Beyond T2 with three-electron density matrices: thioformamide (H₂NCHS) with C–H3 at 1.6 Å, (8e, 7o)

The model geometry is planar Cs, with these bond lengths in Å: C–N 1.34; C–S 1.64; N–H1 1.01; N–H2 1.01; C–H3 1.10. Angles: S–C–N 126°, H1–N–C 122°, H2–N–C 119°, H3–C–N 112°. Dihedral: H1–N–C–S 180°. From there C–H3 is set to 1.6 Å, the pieces moving rigidly. H is the Coulomb Hamiltonian of 8 electrons in the 7 natural orbitals of a ¹A′ CASSCF/cc-pVDZ solution, with 12 inner orbitals (11 a′, 1 a″) kept full. This finite model is defined by its integrals in double precision, and its lower bounds say nothing about the continuum.

Orbitals (Cs labels; main atomic weights):
1 (a″): π(C–S); S 3p 67%, C 2p 30%
2 (a′): σ(N–H2); N 2p 48%, H2 1s 35%
3 (a″): mixed π; N 2p 81%, S 3p 9%
4 (a′): σ(C–H3); H3 1s 48%, C 2p 38%
5 (a′): σ*(C–H3); H3 1s 51%, C 2p 30%
6 (a″): π*(C–N, C–S); C 2p 52%, S 3p 18%, non-valence 13%
7 (a′): σ*(N–H2); H2 1s 59%, N 2p 23%

The determinant Φ with occupations |2222000⟩ lies at −491.5160 hartree. E is H's lowest singlet eigenvalue, in millihartree (mEh) from there, and −E will be called the correlation energy. How much of the gap that the two-electron conditions leave do the four three-electron conditions close, and which of them matter?

Energy bounds are rounded outwards (lower ones down, upper ones up). The gaps and percentages that follow come from the printed numbers.

⟨H⟩ is linear in the one- and two-electron density matrices (the moments), so its minimum under conditions that every state obeys is a lower bound, here certified in interval arithmetic. The minimizing moments are called the optimum. With annihilators a, occupations n = a†a and their total N, ⟨B†B⟩ ≥ 0 for any linear combination B of monomials aa (D), a†a† (Q) or a†a (G). For aaa (T1) or a†aa (T2), the three-electron terms cancel in ⟨B†B + BB†⟩ ≥ 0. The moments are spin-invariant, and obey the sum rules ⟨X(N − 8)⟩ = ⟨XS_z⟩ = 0 for X = 1 or a†a.

Full CI (254 ¹A′ functions) gives a state Ψ with the leading weights |2222000⟩ 0.933, |2220200⟩ 0.037, |2202020⟩ 0.011, |2022002⟩ 0.0066, |2112011⟩ 0.0048, |0222020⟩ 0.0029. Ψ proves E ≤ −80.9777 and is numerically exact, so a lower bound's gap to that is its own slack. With two-electron moments alone:
conditions | E ≥ | gap | gap over −E | seconds
DQG | −86.59 | 5.6123 | 6.9% | 0.2
DQG+T1 | −82.252 | 1.2743 | 1.6% | 0.4
DQG+T1+T2 | −81.1259 | 0.1482 | 0.18% | 2.4

T1 and T2 each ask only that a sum of two squares be positive. With three-electron moments as further unknowns, each square can be held positive alone: ⟨B†B⟩ ≥ 0 for B of type aaa (D3) and a†a†a† (Q3), which add up to T1, and a†aa (E3) and a†a†a (F3), which add up to T2. The sum rules, now also with X = a†a†aa, tie the 56 electron triples to the 28 pairs. The unknowns grow from 353 to 3,871, and the new conditions are matrices of these sizes, by spatial symmetry.
operators | a′ | a″
D3, Q3, spin 1/2 | 56 | 56
D3, Q3, spin 3/2 | 16 | 19
E3, F3, spin 1/2 | 172 | 171
E3, F3, spin 3/2 | 72 | 75

Each line below adds some of them to DQG+T1+T2. An eigenvalue is the least value of a condition's mean square over B with coefficients of norm 1, and the last column has those below −10⁻⁵ of the conditions left out, at the optimum found. That optimum is uncertified. Its three-electron moments do not enter ⟨H⟩ and need not be unique, so one violated inequality can sometimes be mended at no cost, even where the whole condition cannot.
added | E ≥ | gap over −E | share of the DQG+T1+T2 gap closed | seconds | eigenvalues
D3 and Q3 | −81.1254 | 0.18% | 0.3% | 53 | E3 −0.00087, F3 −0.0011
E3 | −81.0259 | 0.060% | 67% | 55 | Q3 −0.00051, F3 −0.00076
F3 | −80.9890 | 0.014% | 92% | 57 | D3 −0.00027, E3 −0.00038
E3 and F3 | −80.9810 | 0.0041% | 98% | 65 | –
all four | −80.9807 | 0.0037% | 98% | 66 | –

With D3 and Q3, the optimum violates F3, for example on orbitals 2 [σ(N–H2)], 4 [σ(C–H3)] and 7 [σ*(N–H2)]. Take B₁ = a†₄↑a†₇↑a₂↓ and B₂ = a†₂↑a†₄↑a₇↓.
rounded mean of | Ψ | optimum
B₁†B₁ = n₂↓(1−n₄↑)(1−n₇↑) = n₂↓ − n₂↓n₄↑ − n₂↓n₇↑ + n₂↓n₄↑n₇↑ | 0.03891 | 0.03890
B₂†B₂ = (1−n₂↑)(1−n₄↑)n₇↓ | 0.00030 | 0.00011
B₁†B₂ = (1−n₄↑)a†₂↑a†₂↓a₇↓a₇↑ | −0.00332 | −0.00329
In the last column the cross term's size exceeds the Cauchy–Schwarz limit √(0.03890×0.00011) = 0.00207. For B = B₁ + 8B₂, ⟨B†B⟩ = 0.03890 + 64×0.00011 − 16×0.00329 = −0.00670, against 0.00499 in Ψ. T2 lets this pass, because the optimum's ⟨BB†⟩ is about 59, which makes up for it. Imposing this 2×2 block alone gains next to nothing.

With E3, the optimum violates F3, for example on orbitals 1 [π(C–S)], 2 [σ(N–H2)], 4 [σ(C–H3)], 5 [σ*(C–H3)] and 6 [π*(C–N, C–S)]. Take B₁ = a†₄↑a†₅↑a₂↓ and B₂ = a†₁↑a†₂↑a₆↓.
rounded mean of | Ψ | optimum
B₁†B₁ = n₂↓(1−n₄↑)(1−n₅↑) = n₂↓ − n₂↓n₄↑ − n₂↓n₅↑ + n₂↓n₄↑n₅↑ | 0.00027 | 0.00025
B₂†B₂ = (1−n₁↑)(1−n₂↑)n₆↓ | 0.00005 | 0.00006
B₁†B₂ = a†₂↓a₅↑a₄↑a†₁↑a†₂↑a₆↓ = a†₁↑a†₂↑a†₂↓a₆↓a₅↑a₄↑ | 0.00000 | −0.00025
In the last column the cross term's size exceeds the Cauchy–Schwarz limit √(0.00025×0.00006) = 0.00012. For B = B₁ + B₂, ⟨B†B⟩ = 0.00025 + 0.00006 − 2×0.00025 = −0.00019, against 0.00032 in Ψ. T2 lets this pass, because the optimum's ⟨BB†⟩ is about 0.97, which makes up for it. Imposing this 2×2 block alone gains next to nothing.

With F3, the optimum violates E3, for example on orbitals 3 [mixed π], 4 [σ(C–H3)], 5 [σ*(C–H3)], 6 [π*(C–N, C–S)] and 7 [σ*(N–H2)]. Take B₁ = a†₆↓a₄↓a₄↑, B₂ = a†₆↓a₅↓a₅↑ and B₃ = a†₃↓a₇↓a₇↑.
rounded mean of | Ψ | optimum
B₁†B₁ = n₄↑n₄↓(1−n₆↓) = n₄↑n₄↓ − n₄↑n₄↓n₆↓ | 0.94235 | 0.94234
B₂†B₂ = n₅↑n₅↓(1−n₆↓) | 0.03768 | 0.03768
B₃†B₃ = (1−n₃↓)n₇↑n₇↓ | 0.00028 | 0.00029
B₁†B₂ = (1−n₆↓)a†₄↑a†₄↓a₅↓a₅↑ | −0.18825 | −0.18827
B₁†B₃ = a†₄↑a†₄↓a₆↓a†₃↓a₇↓a₇↑ = −a†₃↓a†₄↑a†₄↓a₇↓a₇↑a₆↓ | 0.00011 | 0.00010
B₂†B₃ = a†₅↑a†₅↓a₆↓a†₃↓a₇↓a₇↑ = −a†₃↓a†₅↑a†₅↓a₇↓a₇↑a₆↓ | −0.00002 | 0.00024
For B = B₁ + 5B₂ − 3B₃, the last column gives ⟨B†B⟩ = 0.94234 + 25×0.03768 + 9×0.00029 − 10×0.18827 − 6×0.00010 − 30×0.00024 = −0.00355, against 0.00431 in Ψ. T2 lets this pass, because the optimum's ⟨BB†⟩ is about 9.2, which makes up for it. Imposing this 3×3 block alone gains next to nothing.

The optima can be compared with Ψ. In this selection, n with no arrow counts both spins.
rounded mean of | Ψ | all four | DQG+T1+T2 | DQG
n₁ | 1.992 | 1.992 | 1.992 | 1.988
n₂ | 1.980 | 1.980 | 1.980 | 1.978
n₃ | 1.971 | 1.971 | 1.971 | 1.965
n₄ | 1.921 | 1.921 | 1.921 | 1.919
n₅ | 0.079 | 0.079 | 0.079 | 0.085
n₆ | 0.037 | 0.037 | 0.038 | 0.042
n₇ | 0.020 | 0.020 | 0.020 | 0.023
a†₅↑a†₅↓a₄↓a₄↑ | −0.192 | −0.192 | −0.192 | −0.193
a†₆↑a†₆↓a₃↓a₃↑ | −0.107 | −0.107 | −0.107 | −0.114
a†₇↑a†₇↓a₂↓a₂↑ | −0.083 | −0.083 | −0.083 | −0.088

So −80.9807 ≤ E ≤ −80.9777. The three-electron conditions divide the gap by about 0.1482/0.0030 = 49, for 28 times the run time.